A ring of 18 squares around 1/3 of a flux quantum

· · · A B ·
· · C D E ·
F G H ○ I ·
J ○ ○ ○ K L
M N O P Q R

A flux f = 1/3 threads the hole ○, and the lettered unit squares are field-free, with Neumann walls. Bound the lowest eigenvalue λ₁ of the continuum magnetic Laplacian.

Bounds, including those on the difference between two levels, are rounded outwards (lower ones down, upper ones up). Gaps and that difference come from the printed bounds.

For an upper bound, let ψ have constant modulus, and let its phase change only across the strips from the hole to the outside: G, I, J, N, O and P of length 1; AD, CH and KL of length 2; FGH of length 3. They cross at right angles in G and H, and add like resistors, to Σ1/length = 47/6, so λ₁ ≤ (2π/3)²/(18×47/6) ≤ 0.0312.

From below, split ψ into its means on the squares and a remainder, which costs at least π². That gives 1/λ₁ ≤ 1/a + 1/π², where a is the lowest level of the squares' graph Laplacian, with the phase 2π/3 on MN. Less 0.0176, that matrix has these Gaussian pivots:

square | neighbours | diagonal | pivot
A | B D | 1.9824 | 1.982
B | A E | 1.9824 | 1.478
C | D H | 1.9824 | 1.982
D | A C E | 2.9824 | 1.801
E | B D I | 2.9824 | 1.307
F | G J | 1.9824 | 1.982
G | F H | 1.9824 | 1.478
H | C G | 1.9824 | 0.552
I | E K | 1.9824 | 1.068
J | F M | 1.9824 | 1.065
K | I L Q | 2.9824 | 2.020
L | K R | 1.9824 | 1.487
M | J N | 1.9824 | 1.028
N | M O | 1.9824 | 1.009
O | N P | 1.9824 | 0.992
P | O Q | 1.9824 | 0.974
Q | K P R | 2.9824 | 1.358
R | L Q | 1.9824 | 0.00081

All 18 are positive, so a > 0.0176 and λ₁ ≥ 0.0175. On Crouzeix–Raviart triangles of diameter h:

h | edges | Liu's bound | linear Ritz | gap/Ritz | time
1 | 124 | 0.0196 | 0.0245 | 20% | 10 ms
1/2 | 464 | 0.0208 | 0.0228 | 8.8% | 30 ms
1/4 | 1792 | 0.02137 | 0.02214 | 3.5% | 50 ms
1/8 | 7040 | 0.02159 | 0.02190 | 1.4% | 0.2 s

Given Liu's bound on a higher level, Lehmann–Goerisch with quartic elements encloses two.

f | graph bound | given | λ₁ | λ₂ | strips' bound
1/16 | 0.000633 | λ₃ ≥ 0.212 | 0.0007819 to 0.0007820 | 0.1718 to 0.1719 | π²/9024 ≤ 0.00110
1/8 | 0.00252 | λ₃ ≥ 0.234 | 0.003122 to 0.003123 | 0.1513 to 0.1515 | π²/2256 ≤ 0.00438
1/4 | 0.00998 | λ₃ ≥ 0.278 | 0.01238 to 0.01239 | 0.1136 to 0.1137 | π²/564 ≤ 0.0175
1/3 | 0.0175 | λ₃ ≥ 0.304 | 0.02174 to 0.02175 | 0.09143 to 0.09144 | 4π²/1269 ≤ 0.0312
3/8 | 0.0219 | λ₃ ≥ 0.315 | 0.02719 to 0.02721 | 0.08144 to 0.08146 | 3π²/752 ≤ 0.0394
7/16 | 0.0289 | λ₃ ≥ 0.326 | 0.03566 to 0.03567 | 0.06861 to 0.06862 | 49π²/9024 ≤ 0.0536
1/2 | 0.0329 | λ₃ ≥ 0.331 | 0.04063 to 0.04064 | 0.06217 to 0.06219 | π²/141 ≤ 0.0700

At f = 1/2 they avoid crossing by 0.0215 to 0.0216, and the lower quartic state has these probabilities, in percent and uncertified:

   ·    ·    ·  9.3  9.6    ·
   ·    ·  6.9  8.5  9.3    ·
 1.5  3.1  5.3    ○  8.9    ·
 0.4    ○    ○    ○  7.9  8.2
<0.1  0.4  1.9  4.3  6.7  7.8